BC₃²²⁺ as a rhombus: a lower bound from the local energy of a combination of Slater functions

An electron moves around these fixed nuclei, with positions (x, y, z) in bohr:
  1: charge 5 at (0.583, 0, 0)
  2: charge 6 at (−0.461, 0, 0)
  3: charge 6 at (0.061, 0.3, 0)
  4: charge 6 at (0.061, −0.3, 0)
E is the ground-state energy. In atomic units, without the constant repulsion between the nuclei, H = −∇²/2 + V, where V is the sum over the nuclei of −(charge)/(distance from the nucleus). Write Δ for ∇².
A variational calculation with many Gaussians gives E ≈ −50.14 (computed). The task is to prove a lower bound without a basis set.

Terms that are alike share a coefficient, and are written as sums:
  Σ is over all the nuclei
  Σ_A is over nucleus 1
  Σ_B is over nucleus 2
  Σ_C is over nuclei 3 and 4
  Σ_K is over the pairs (1, 3) and (1, 4), 0.60 apart
  Σ_L is over the pairs (2, 3) and (2, 4), 0.60 apart
  Σ_M is over the pair (3, 4), 0.60 apart
Inside a sum, a is the electron's distance from the first nucleus and b from the second. So |∇a| = 1 and Δa = 2/a, and c = ∇a·∇b is the cosine of the angle between the directions to the two nuclei. Also r² = x² + y² + z².

For a positive function P, which may have cusps but no kink across a surface, the local energy of φ = P is
  W = Hφ/φ = V − ΔP/(2P).
For any state ψ, integration by parts gives ⟨ψ|H − W|ψ⟩ = ∫|∇ψ − ψ∇φ/φ|²/2 ≥ 0, so E ≥ inf W (Barta's inequality). If P is a linear combination of fixed functions, W ≥ a given bound is one linear constraint on the coefficients for each point, so the best bound comes from linear programs, and needs no integrals. Only a few constraints are active. Adding a multiple of f to P changes W at the rate ((V − W)f − Δf/2)/P. The sum of these rates, weighted by the active constraints' Lagrange multipliers, is the rate at which the best bound starts to change, so it gives the coefficient's sign. The exception is an f that outgrows P far away, as a negative coefficient would then make P negative. Limits are for ε → 0⁺. Where W diverges, the constraint is that its leading coefficient is not negative, and the rates are those of that coefficient. The rates use the printed coefficients. Multipliers and optimized values are only computed. The multipliers add up to 1, apart from those where W diverges, and negligible ones are left out. “Proved” means that P > 0 and W ≥ the bound were verified for all configurations by interval arithmetic on boxes, with 1/r as a coordinate far away, and with each pole bounded through its coefficient. Proved bounds are rounded down, and the gaps and their percentages come from the bounds and E as printed.

Far away, W tends to −k²/2 if P falls off as exp(−kr), so the bound can only approach E if k ≤ √(−2E) ≈ 10.0. Start with equal orbitals on all the nuclei, P = Σ(exp(−9.5a)). At a nucleus, W has a pole with coefficient 9.5/P minus the charge. For one nucleus of each kind:
  nucleus 1: P ≈ 1.007, coefficient 4.434
  nucleus 2: P ≈ 1.007, coefficient 3.434
  nucleus 3: P ≈ 1.010, coefficient 3.406
No pole is negative, and E ≥ −78 is proved, which leaves a gap of 28 to the computed E. W is lowest at (−0.09, 0, 0), 0.34 from nuclei 3 and 4, which is constraint (1).

Each new term comes from a scan of simple ones, with exponents and constants sized from the variational calculation. Every candidate in turn is added, with all the coefficients roughly optimized, and is set aside if that fails or makes them very large. One of the rest is picked by how close its bound comes to the computed E, with a penalty for a long formula. The other candidates shown are sampled afterwards, favouring those that gain, but leaving out any that beat it or nearly tie. Pairs of the candidates shown are tried too, though some may be skipped. A pair is kept only if it looks clearly better than those tried that include the term picked and have no tiny coefficient. The search also tries dropping a term that it added earlier. These tries are reported only when they are adopted.

Round 1. About 120 candidates are tried for a term βf, including these:
  f = Σ_A(a exp(−9.5a)), Δf = Σ_A((2/a − 38 + 90.25a) exp(−9.5a)). It outgrows P far away, so β ≥ 0.
  f = exp(−9.5√(0.2 + r²)), Δf = (90.25r²/(0.2 + r²) + 9.5r²/((0.2 + r²)√(0.2 + r²)) − 28.5/√(0.2 + r²)) exp(−9.5√(0.2 + r²)).
  f = x² exp(−9.5√(0.05 + r²))/(0.05 + r²), Δf = (2/(0.05 + r²) − 66.5x²/((0.05 + r²)√(0.05 + r²)) − 14x²/(0.05 + r²)² + 90.25r²x²/(0.05 + r²)² + 47.5r²x²/((0.05 + r²)²√(0.05 + r²)) + 8r²x²/(0.05 + r²)³) exp(−9.5√(0.05 + r²)).
  f = Σ_M(ab exp(−7.5a − 7.5b)), Δf = Σ_M((2a/b + 2b/a − 15a(2 + c) − 15b(2 + c) + 2c + 112.5ab(1 + c)) exp(−7.5a − 7.5b)).
  f = Σ_L(exp(−7.5a − 7.5b)), Δf = Σ_L((−15/a − 15/b + 112.5(1 + c)) exp(−7.5a − 7.5b)).
  f = r² exp(−9.5√(0.05 + r²)), Δf = (6 + 90.25r⁴/(0.05 + r²) + 9.5r⁴/((0.05 + r²)√(0.05 + r²)) − 66.5r²/√(0.05 + r²)) exp(−9.5√(0.05 + r²)). It outgrows P far away, so β ≥ 0.
With all the coefficients optimized again:
  f | rate at (1) | best β | bound
  Σ_A(a exp(−9.5a)) | −0.013 | no gain (meaning under about 1% of what is left to gain)
  exp(−9.5√(0.2 + r²)) | 5.4 | 50 | −60.5
  x² exp(−9.5√(0.05 + r²))/(0.05 + r²) | 15 | no gain
  Σ_M(ab exp(−7.5a − 7.5b)) | 0.29 | 200 | −66.8
  Σ_L(exp(−7.5a − 7.5b)) | 2.6 | 0.48 | −76.2
  r² exp(−9.5√(0.05 + r²)) | −1.6 | no gain
Keep exp(−9.5√(0.2 + r²)), so that P = Σ(exp(−9.5a)) + β exp(−9.5√(0.2 + r²)).
With β = 50, E ≥ −60.6 is proved, which leaves a gap of 10.
At the optimum, the active constraints are:
  (1) (0.41, 0.2, 0), 0.26 from nucleus 1: multiplier 0.86
  (2) (0.05, 0.22, 0), 0.081 from nucleus 3: multiplier 0.14

Round 2. About 120 candidates are tried for a term γf, including these:
  f = exp(−9.5√(0.05 + r²)), Δf = (90.25r²/(0.05 + r²) + 9.5r²/((0.05 + r²)√(0.05 + r²)) − 28.5/√(0.05 + r²)) exp(−9.5√(0.05 + r²)).
  f = Σ_A(a² exp(−15a)), Δf = Σ_A((6 − 90a + 225a²) exp(−15a)).
  f = Σ_A(a² exp(−30a)), Δf = Σ_A((6 − 180a + 900a²) exp(−30a)).
  f = Σ_K((a − b)² exp(−4.75a − 4.75b)), Δf = Σ_K((4(a − b)/a − 9.5(a − b)²/a − 4(a − b)/b − 9.5(a − b)²/b + 4(1 − c) + 45.125(1 + c)(a − b)²) exp(−4.75a − 4.75b)).
  f = Σ_M(b exp(−9.5a) + a exp(−9.5b)), Δf = Σ_M((2/b − 19b/a + 90.25b − 19c) exp(−9.5a) + (2/a − 19a/b + 90.25a − 19c) exp(−9.5b)). It outgrows P far away, so γ ≥ 0.
  f = x² exp(−9.5√(0.2 + r²))/(0.2 + r²), Δf = (2/(0.2 + r²) − 66.5x²/((0.2 + r²)√(0.2 + r²)) − 14x²/(0.2 + r²)² + 90.25r²x²/(0.2 + r²)² + 47.5r²x²/((0.2 + r²)²√(0.2 + r²)) + 8r²x²/(0.2 + r²)³) exp(−9.5√(0.2 + r²)).
  f = Σ_B(exp(−9.5a)/(1 + a)), Δf = Σ_B((−19/(a(1 + a)) + 90.25/(1 + a) − 2/(a(1 + a)²) + 19/(1 + a)² + 2/(1 + a)³) exp(−9.5a)).
With all the coefficients optimized again:
  f | rates at (1), (2) | weighted sum | best γ | bound
  exp(−9.5√(0.05 + r²)) | −0.26, −1.6 | −0.45 | −3.5 | −59.1
  Σ_A(a² exp(−15a)) | 0.13, −0.0056 | 0.11 | 18 | −59.8
  Σ_A(a² exp(−30a)) | −0.016, −0.0000039 | −0.014 | −130 | −59.5
  Σ_K((a − b)² exp(−4.75a − 4.75b)) | −0.64, 0.45 | −0.49 | −2.6 | −59.5
  Σ_M(b exp(−9.5a) + a exp(−9.5b)) | −0.77, 1.4 | −0.47 | no gain
  x² exp(−9.5√(0.2 + r²))/(0.2 + r²) | 0.10, −0.035 | 0.081 | 32 | −58.2
  Σ_B(exp(−9.5a)/(1 + a)) | −0.014, −0.28 | −0.051 | no gain
Keep x² exp(−9.5√(0.2 + r²))/(0.2 + r²), so that P = Σ(exp(−9.5a)) + β exp(−9.5√(0.2 + r²)) + γx² exp(−9.5√(0.2 + r²))/(0.2 + r²).
With γ = 30 and β = 30, E ≥ −58.3 is proved, which leaves a gap of 8.2.
At the optimum, the active constraints are:
  (1) (0.007, 0.189, 0), 0.12 from nucleus 3: multiplier 0.56
  (2) (0.41, 0.28, 0), 0.33 from nucleus 1: multiplier 0.44

Round 3. About 120 candidates are tried for a term δf, including these:
  f = Σ_M((a − b) exp(−9.5a) + (b − a) exp(−9.5b)), Δf = Σ_M((2/a − 2/b − 38 + 19b/a + 90.25a − 90.25b + 19c) exp(−9.5a) + (−2/a + 2/b − 38 + 19a/b − 90.25a + 90.25b + 19c) exp(−9.5b)).
  f = Σ_K(b² exp(−9.5a)), Δf = Σ_K((6 − 19b²/a + 90.25b² − 38bc) exp(−9.5a)). It outgrows P far away, so δ ≥ 0.
  f = Σ_C(exp(−9.5a)/(0.2 + a)), Δf = Σ_C((−19/(a(0.2 + a)) + 90.25/(0.2 + a) − 2/(a(0.2 + a)²) + 19/(0.2 + a)² + 2/(0.2 + a)³) exp(−9.5a)).
  f = r² exp(−9.5√(0.05 + r²)). It outgrows P far away, so δ ≥ 0.
  f = Σ_M((a + b) exp(−4.75a − 4.75b)), Δf = Σ_M((2/a − 9.5(a + b)/a + 2/b − 9.5(a + b)/b − 19(1 + c) + 45.125(1 + c)(a + b)) exp(−4.75a − 4.75b)). It outgrows P far away, so δ ≥ 0.
With all the coefficients optimized again:
  f | rates at (1), (2) | weighted sum | best δ | bound
  Σ_M((a − b) exp(−9.5a) + (b − a) exp(−9.5b)) | 4.1, 1.4 | 2.9 | 0.40 | −57.3
  Σ_K(b² exp(−9.5a)) | −0.077, −2.1 | −0.97 | no gain
  Σ_C(exp(−9.5a)/(0.2 + a)) | −8.7, −10 | −9.3 | −0.064 | −57.5
  r² exp(−9.5√(0.05 + r²)) | −0.066, 0.13 | 0.020 | 11 | −58.1
  Σ_M((a + b) exp(−4.75a − 4.75b)) | 0.41, 0.37 | 0.39 | 16 | −55.2
Keep Σ_M((a + b) exp(−4.75a − 4.75b)), so that P = Σ(exp(−9.5a)) + β exp(−9.5√(0.2 + r²)) + γx² exp(−9.5√(0.2 + r²))/(0.2 + r²) + δ Σ_M((a + b) exp(−4.75a − 4.75b)).
With δ = 15, γ = 60 and β = 0.8, E ≥ −55.2 is proved, which leaves a gap of 5.1.

So far, P = Σ(exp(−9.5a)) + 0.8 exp(−9.5√(0.2 + r²)) + 60x² exp(−9.5√(0.2 + r²))/(0.2 + r²) + 15 Σ_M((a + b) exp(−4.75a − 4.75b))
gives E ≥ −55.2. The gap is 10% of the binding energy, −E.

The search went further, and tried other values of k. Those steps are left out, as each gained little or was not proved, but they did lead to a better bound. The best one proved is E ≥ −54.7, which leaves a gap of 4.6, and comes from
  P = Σ(exp(−9.5a)) − exp(−9.5√(0.2 + r²)) + 54x² exp(−9.5√(0.2 + r²))/(0.2 + r²) + 14 Σ_M((a + b) exp(−4.75a − 4.75b)) − 0.4 Σ_C(exp(−9.5a)/(1 + a)).